Conditions for an energy difference from 2-RDM bounds: 7 electrons in 6 orbitals of the radical B[C]=O

The radical CH₂BO (SMILES B[C]=O). It lies in the yz plane. Bond lengths in Å: B–C 1.44; C–O 1.16. We keep 7 electrons in 6 atom-centred combinations of ROHF/6-31G* orbitals of the doublet, and freeze the other 14. They are 1 = sp(O), 2 = px(C), 3 = px(O), 4 = py(C), 5 = py(O), 6 = px(B).

H = Σ h_pq E_pq + ½ Σ (pq|rs)(E_pq E_rs − δ_qr E_ps), where E_pq = a_p†a_q + b_p†b_q, and a and b annihilate up and down electrons. Our bounds are for this finite model, defined by these rounded integrals, with h_pq = h_qp, (pq|rs) = (qp|rs) = (rs|pq) and all others zero. All energies are in millihartree.
h11 = −4437, h22 = −2653, h33 = −4153, h44 = −2656, h55 = −4172, h66 = −1435, h23 = −183, h26 = −77, h36 = 6, h45 = −144
(11|11) = 893, (11|22) = 328, (11|33) = 744, (11|44) = 335, (11|55) = 751, (11|66) = 178, (22|22) = 647, (22|33) = 383, (22|44) = 579, (22|55) = 374, (22|66) = 314, (33|33) = 814, (33|44) = 382, (33|55) = 740, (33|66) = 197, (44|44) = 648, (44|55) = 392, (44|66) = 304, (55|55) = 831, (55|66) = 196, (66|66) = 482
(12|12) = 4, (13|13) = 105, (14|14) = 4, (15|15) = 107, (23|23) = 6, (24|24) = 34, (25|25) = 1, (26|26) = 7, (34|34) = 1, (35|35) = 41, (36|36) = 1, (45|45) = 7, (46|46) = 1
(11|23) = −11, (11|26) = −9, (11|36) = 10, (11|45) = −22, (22|26) = −12, (22|36) = −5, (22|45) = −5, (33|23) = 1, (33|26) = −12, (33|36) = 9, (33|45) = −10, (44|23) = 1, (44|26) = −13, (44|36) = −3, (44|45) = −4, (55|23) = 1, (55|26) = −11, (55|36) = 8, (55|45) = −12, (66|23) = −8, (66|26) = −1, (66|36) = 5, (66|45) = −7
(12|13) = −11, (12|16) = −1, (13|16) = 3, (14|15) = −13, (23|26) = −2, (23|36) = −1, (23|45) = 4, (24|35) = 5, (24|46) = −2, (25|34) = 1, (26|36) = −1, (35|46) = −1, (35|56) = 1, (36|45) = −1

Let Δ be the energy of the lowest singlet with 6 electrons less that of the lowest doublet with 7, which is an ionization energy within these orbitals. The difference of two lower bounds only estimates Δ. A rigorous window takes each lower bound against the other state's upper bound, so its width is the sum of the two gaps. Which conditions narrow it? The variational 2-RDM (two-electron reduced density matrix) lower bound, or bootstrap, is a semidefinite program. Its unknowns are the one- and two-body moments (expectation values), and it minimizes ⟨H⟩ under conditions that the true state meets. The moments that it finds, the minimizer, need not be those of any state. They can be taken real, and averaged over spin rotations and the changes of orbitals' signs that leave H unchanged. For an open shell, averaging over rotations makes the program smaller but the bound weaker. We start with the sum rules ⟨N⟩ = 7, ⟨E_pq N⟩ = 7⟨E_pq⟩ and ⟨S²⟩ = ¾ for the doublet, or ⟨N⟩ = 6, ⟨E_pq N⟩ = 6⟨E_pq⟩ and ⟨S²⟩ = 0 for the singlet, and with ⟨O†O⟩ ≥ 0 for every O that removes two electrons (the P condition), adds two (Q) or moves one (G). At each step we try further conditions, going on to larger ones, up to a limit, if none gains much. We shortlist them by their results, and from that list keep for both states the cheapest that narrows the window at least nine tenths as much as the best. Where a cost differs between the states we give the larger.

For orbital 1, say, α1 = a1†a1, β1 = b1†b1, α1′ = 1 − α1, n1 = E11, q1 = n1 − 1, S1 is its spin, and z1 and s1 project on zero and single occupation. Numbers are computed in floating point unless they are called proved. Proved bounds are rounded outwards. Unproved energies and gains can be off by 1 in their last digit, as we round them so that they add up. Working uses the printed numbers, an expectation value given without working uses the unrounded moments, and a 0 may be a small number rounded.

The upper bounds come from trial states. Their main configurations are given as the number of electrons in each orbital, with their weights rounded down.
With 7 electrons, the lowest doublet eigenvector is at −15741.106, with 212110 19.0%, 202111 15.9%, 211021 14.6%, 212020 11.5%, 221020 9.2%, 211111 9.2%.
With 6 electrons, the lowest singlet eigenvector is at −15431.137, with 211020 30.2%, 211110 23.9%, 202110 23.0%, 202020 9.9%, 220020 4.8%, 202200 3.1%.
They put Δ at 309.969.

Step 1. P, Q and G leave gaps of 4.220 and 2.590. So the difference of the two lower bounds has an error of +1.630, and the window on Δ has width 6.810.

We look at the doublet. We show a few of the moments, rounded, in units of 10⁻⁴. We mostly pick ones that differ a lot from the trial state's, or that a test below depends on.
moment | meaning | trial state | minimizer
S2·S3 | spin correlation of px(C) and px(O) | −1720 | −1821
S2·S4 | spin correlation of px(C) and py(C) | 109 | 188
S2·S5 | spin correlation of px(C) and py(O) | −116 | −176
S2·S6 | spin correlation of px(C) and px(B) | −471 | −683
S3·S6 | spin correlation of px(O) and px(B) | 369 | 497
E32 | an electron from px(C) to px(O) | 6367 | 6393
E62 | an electron from px(C) to px(B) | 4914 | 5000
Against the trial state, the minimizer changes the terms of H that move no electrons by −3.29. Among the others, it saves most on moving an electron from px(C) to px(B) (−2.50), then an electron from px(C) to px(O) (−0.98).

To find the numbered tests, we scan thousands of simple inequalities at the minimizer, and pick a few that it breaks, favouring short ones with a large estimated gain.

(1) An odd number of electrons in px(C), px(O) and px(B) leaves a net spin. With Y = q2 + q3 + q6 and T = S2 + S3 + S6, Y + 2Tz is odd, so its square is at least 1, and averaging over rotations gives 3Y² + 4T² ≥ 3.
⟨Y²⟩ = ⟨3 − s2 − s3 − s6 + 2 q2q3 + 2 q2q6 + 2 q3q6⟩ = 30000 − 5820 − 4119 − 5336 + 2(−2711) + 2(−1479) + 2(−3164) = 17
⟨T²⟩ = ⟨¾ s2 + ¾ s3 + ¾ s6 + 2 S2·S3 + 2 S2·S6 + 2 S3·S6⟩ = ¾(5820) + ¾(4119) + ¾(5336) + 2(−1821) + 2(−683) + 2(497) ≈ 7442
⟨3Y² + 4T² − 3⟩ = 3(17) + 4(7442) − 30000 = −181, which is impossible. The trial state gives 72.

Erdahl's T1 condition is ⟨O†O + OO†⟩ ≥ 0 for any sum O of products of three annihilators. The three-body terms cancel.
(2) This tests the spins and occupations of px(C), px(O) and px(B) with the T1 operators u = a2a3b6, v = a4a5b6 and w = b2a3a6, writing (u,v) for ⟨u†v + vu†⟩.
(u,u) = ⟨α2α3β6 + α2′α3′β6′⟩ = ⟨¼ + ¼ q2q3 + ¼ q2q6 + ¼ q3q6 + ⅓ S2·S3 − ⅓ S2·S6 − ⅓ S3·S6⟩ = 2500 + ¼(−2711) + ¼(−1479) + ¼(−3164) + ⅓(−1821) − ⅓(−683) − ⅓(497) = 116.5
(v,v) = ⟨α4α5β6 + α4′α5′β6′⟩ = ⟨¼ + ¼ q4q5 + ¼ q4q6 + ¼ q5q6 + ⅓ S4·S5 − ⅓ S4·S6 − ⅓ S5·S6⟩ = 2500 + ¼(−4989) + ¼(1845) + ¼(−1865) + ⅓(−3739) − ⅓(18) − ⅓(−3) ≈ −3.6, which is already impossible
(w,w) = ⟨β2α3α6 + β2′α3′α6′⟩ = ⟨¼ + ¼ q2q3 + ¼ q2q6 + ¼ q3q6 − ⅓ S2·S3 − ⅓ S2·S6 + ⅓ S3·S6⟩ = 2500 + ¼(−2711) + ¼(−1479) + ¼(−3164) − ⅓(−1821) − ⅓(−683) + ⅓(497) ≈ 1662
(u,v) = ⟨a4†a5†a3a2⟩ = ⟨⅙ E42E53 − ⅙ E52E43⟩ = ⅙(121) − ⅙(135) ≈ −2.3
(u,w) = ⟨−a2†b6†b2a6⟩ = ⟨⅔ S2·S6⟩ = ⅔(−683) ≈ −455
(v,w) = 0
For O = 4u + 2v + w, (O,O) = 16(116.5) + 4(−3.6) + 1662 + 16(−2.3) + 8(−455) + 4(0) ≈ −165, which is impossible. The trial state gives 68.

We look at the singlet.
moment | meaning | trial state | minimizer
s3 | px(O) singly occupied | 5689 | 5795
S2·S3 | spin correlation of px(C) and px(O) | −4152 | −4226
S4·S5 | spin correlation of py(C) and py(O) | −3677 | −3748
E62 | an electron from px(C) to px(B) | 1047 | 1066
E32E54 | electrons from px(C) to px(O) and from py(C) to py(O) | 5762 | 5575
Against the trial state, the minimizer changes the terms of H that move no electrons by −5.71. Among the others, it saves most on moving an electron from px(C) to px(B) (−0.48).

T2 is like T1, but for products of a creator followed by two annihilators. Braces limit O to some orbitals. Three sets in braces give the orbitals for each of O's three factors. Doublet or quartet limits O to that spin. We can ask that a few orbitals have a positive reduced density matrix, with only the electron numbers and spins that the other orbitals can complete. Its higher moments are new unknowns, shared with any other condition on those orbitals.
A condition's cost is its number of Lagrange multipliers: one for an equation or inequality, and r(r + 1)/2 for each spin block with r rows, which makes 2034 for P, Q and G. Its gain is the rise in the bound when we add it and solve again.
To search for good orbitals for a type of condition, we estimate the gains of many choices for one state, solve with up to three of the most promising, and list the best for that state. Other candidates may just take the orbitals of a numbered test. In all we solve with 12 conditions, and list 6.
condition | cost | doublet's gain | singlet's gain | error | width
density matrix of {1,2} | 15 | 0.002 | 0.000 | +1.628 | 6.808
(1) for every choice of orbitals | 20 | 0.037 | 0.000 | +1.593 | 6.773
T1 on {2,3,6} | 37 | 0.738 | 0.000 | +0.892 | 6.072
T1 on {6}{2,4}{3,5} | 46 | 0.109 | 0.008 | +1.529 | 6.693
density matrix of {2,3,6} | 105 | 0.940 | 0.002 | +0.692 | 5.868
quartet T2 on {2,3,4,5,6}†{2,6}{3,6} | 120 | 0.774 | 0.000 | +0.856 | 6.036
We keep the density matrix of {2,3,6}, and the gaps become 3.280 and 2.588.

Step 2. The doublet has the larger gap.
moment | meaning | trial state | minimizer
S2·S4 | spin correlation of px(C) and py(C) | 109 | 241
S2·S5 | spin correlation of px(C) and py(O) | −116 | −234
E62 | an electron from px(C) to px(B) | 4914 | 4931
E42² | a pair from px(C) to py(C) | −103 | −197
E62q4 | an electron from px(C) to px(B), times excess electrons in py(C) | −2059 | −2110

The negative eigenvalues of the whole T1 matrix, over spin orbitals, add up to −511 in those units, with most weight on products of the orbitals 245 (13%), 234 (9%), 346 (9%) and 256 (7%). Those of T2 add up to −2268, led by 4†45 (4%), 3†35 (4%), 5†45 (3%) and 3†34 (3%).

(3) This tests the amplitude for moving an electron from px(C) to px(B) with the T1 operators u = b2a4a5, v = a4a5b6 and w = a2b4a5.
(u,u) = ⟨β2α4α5 + β2′α4′α5′⟩ = ⟨¼ + ¼ q2q4 + ¼ q2q5 + ¼ q4q5 − ⅓ S2·S4 − ⅓ S2·S5 + ⅓ S4·S5⟩ = 2
(v,v) = ⟨α4α5β6 + α4′α5′β6′⟩ = ⟨¼ + ¼ q4q5 + ¼ q4q6 + ¼ q5q6 + ⅓ S4·S5 − ⅓ S4·S6 − ⅓ S5·S6⟩ = 6
(w,w) = ⟨α2β4α5 + α2′β4′α5′⟩ = ⟨¼ + ¼ q2q4 + ¼ q2q5 + ¼ q4q5 − ⅓ S2·S4 + ⅓ S2·S5 − ⅓ S4·S5⟩ = 2345
(u,v) = ⟨−b6†b2 + b6†b2α4 + b6†b2α5⟩ = ⟨⅙ E62 + ⅓ E62q4 + ⅓ E62q5 + ⅙ E42E64 + ⅙ E52E65⟩ = −6
(u,w) = ⟨−a2†b4†b2a4⟩ = ⟨⅔ S2·S4⟩ = 161
(v,w) = ⟨−a4†b6†b4a2⟩ = ⟨−⅙ E62 − ⅙ E62q4 − ⅓ E42E64⟩ = 43
For O = 15u + 8v − w, (O,O) = 225(2) + 64(6) + 2345 + 240(−6) − 30(161) − 16(43) = −3779, which is impossible. The trial state gives 1774.

T2′ extends T2 by letting each of its two squares add its own single annihilators, on any of the same orbitals, to O.
We solve with 21 conditions, and list 10.
condition | cost | doublet's gain | singlet's gain | error | width
(3) with any coefficients | 6 | 0.115 | 0.000 | +0.577 | 5.753
T1 on {4}{5}{2,6} | 13 | 0.142 | 0.000 | +0.550 | 5.726
T1 on {5}{2,4}{4,6} | 34 | 0.142 | 0.000 | +0.550 | 5.726
quartet T1 on {2,3,4,5,6} | 55 | 0.292 | 0.009 | +0.409 | 5.567
T1 on {4,5}{4,5}{2,3,6} | 84 | 0.506 | 0.050 | +0.236 | 5.312
quartet T2 on {3,4,5}†{2,5,6}{3,5,6} | 171 | 0.318 | 0.036 | +0.410 | 5.514
T2′ on {2,3,6}†{5}{4,5} | 196 | 0.290 | 0.018 | +0.420 | 5.560
quartet T1 | 210 | 0.292 | 0.009 | +0.409 | 5.567
T1 on {2,3,4,5} | 220 | 0.411 | 0.009 | +0.290 | 5.448
T1 on {2,3,4}{2,3,6}{3,4,5} | 520 | 1.075 | 0.072 | −0.311 | 4.721
We keep T1 on {2,3,4}{2,3,6}{3,4,5}, and the gaps become 2.205 and 2.516.

Step 3. The singlet has the larger gap.
moment | meaning | trial state | minimizer
q3q4 | excess electrons in px(O) times excess electrons in py(C) | −181 | −103
q3q5 | excess electrons in px(O) times excess electrons in py(O) | 181 | 113
S4·S5 | spin correlation of py(C) and py(O) | −3677 | −3738
E62 | an electron from px(C) to px(B) | 1047 | 1065
E32E54 | electrons from px(C) to px(O) and from py(C) to py(O) | 5762 | 5573

We solve with 7 conditions, and list 4.
condition | cost | doublet's gain | singlet's gain | error | width
density matrix of {2,3,4} | 105 | 0.256 | 0.906 | +0.339 | 3.559
quartet T1 | 210 | 0.000 | 0.000 | −0.311 | 4.721
density matrices of {2,3,4}, {2,4,5} and {3,4,5} | 315 | 0.807 | 1.874 | +0.756 | 2.040
quartet T2 on {2,3,4,5,6}†{2,4,5}{3,4,5} | 465 | 0.169 | 0.164 | −0.316 | 4.388
We keep the density matrices of {2,3,4}, {2,4,5} and {3,4,5}, and the gaps become 1.398 and 0.642. The window is narrower, but the two errors cancel less well than before.

Step 4. The doublet has the larger gap.
moment | meaning | trial state | minimizer
z1 | sp(O) empty | 6 | 9
S1·S6 | spin correlation of sp(O) and px(B) | 0 | 4
S2·S5 | spin correlation of px(C) and py(O) | −116 | −171
S3·S4 | spin correlation of px(O) and py(C) | −63 | −107
E62 | an electron from px(C) to px(B) | 4914 | 4935

(4) The spin of px(B) can couple to sp(O) only while that holds one electron, and S1·S6 is −¾ in a singlet and ¼ in a triplet. So S1·S6 ≤ ¼ s1.
⟨¼ s1 − S1·S6⟩ = ¼(0) − 4 = −4, which is impossible. The trial state gives 0.

We solve with 19 conditions, and list 11.
condition | cost | doublet's gain | singlet's gain | error | width
density matrix of {1,6} | 15 | 0.029 | 0.000 | +0.727 | 2.011
(4) for every choice of orbitals | 30 | 0.034 | 0.000 | +0.722 | 2.006
density matrix of {1,4,6} | 105 | 0.032 | 0.000 | +0.724 | 2.008
quartet T1 | 210 | 0.000 | 0.000 | +0.756 | 2.040
density matrices of {1,3,6}, {1,4,6} and {1,5,6} | 315 | 0.035 | 0.000 | +0.721 | 2.005
quartet T2 on {2,3,4,5,6}†{2,4,5}{3,4,5} | 465 | 0.029 | 0.021 | +0.748 | 1.990
T1 on {3,6}{2,3,4,6}{2,4,5,6} | 510 | 0.083 | 0.000 | +0.673 | 1.957
T1 on {2,3,6}{2,4,6}{3,4,5,6} | 650 | 0.125 | 0.000 | +0.631 | 1.915
density matrix of {2,3,4,6} | 860 | 0.709 | 0.114 | +0.161 | 1.217
T1 on {2,3,4,5,6} | 875 | 0.166 | 0.007 | +0.597 | 1.867
quartet T2 on {2,3,4,5,6} | 1275 | 0.069 | 0.091 | +0.778 | 1.880
We keep the density matrix of {2,3,4,6}, and the gaps become 0.689 and 0.528.

Step 5. The doublet has the larger gap.
moment | meaning | trial state | minimizer
q2q4 | excess electrons in px(C) times excess electrons in py(C) | −320 | −390
q2q5 | excess electrons in px(C) times excess electrons in py(O) | 313 | 377
S3·S4 | spin correlation of px(O) and py(C) | −63 | −76
E62 | an electron from px(C) to px(B) | 4914 | 4925
E31² | a pair from sp(O) to px(O) | −32 | −43

We solve with 9 conditions, and list 5.
condition | cost | doublet's gain | singlet's gain | error | width
quartet T1 | 210 | 0.000 | 0.000 | +0.161 | 1.217
quartet T2 on {3,4,5,6}†{2,4,5}{3,4,5} | 300 | 0.013 | 0.005 | +0.153 | 1.199
T1 on {2,4,5}{2,4,5}{3,4,5,6} | 379 | 0.009 | 0.000 | +0.152 | 1.208
density matrix of {2,4,5,6} | 860 | 0.509 | 0.338 | −0.010 | 0.370
T1 on {1,2,3,4,5} | 875 | 0.037 | 0.003 | +0.127 | 1.177
We keep the density matrix of {2,4,5,6}, and the gaps become 0.180 and 0.190.

For comparison, P, Q and G would leave 1.808 and 2.235 with all of T1 at a cost of 2695, or 0.176 and 0.478 with all of T2′ at a cost of 30201.

For the member of the multiplet with Sz = S, which S₊ annihilates, instead of the average over rotations, P, Q and G alone would cost 5772 and leave an energy gap of 1.164 for the doublet.

For the conditions that we kept, the Lagrange multipliers write H as a constant plus terms with nonnegative expectation values (a sum-of-squares certificate, too long to print). Rounding them and the trial states, checking in exact arithmetic and rounding the result outwards proves −15741.287 ≤ E(doublet) ≤ −15741.106 and −15431.328 ≤ E(singlet) ≤ −15431.137.
So 309.778 ≤ Δ ≤ 310.150.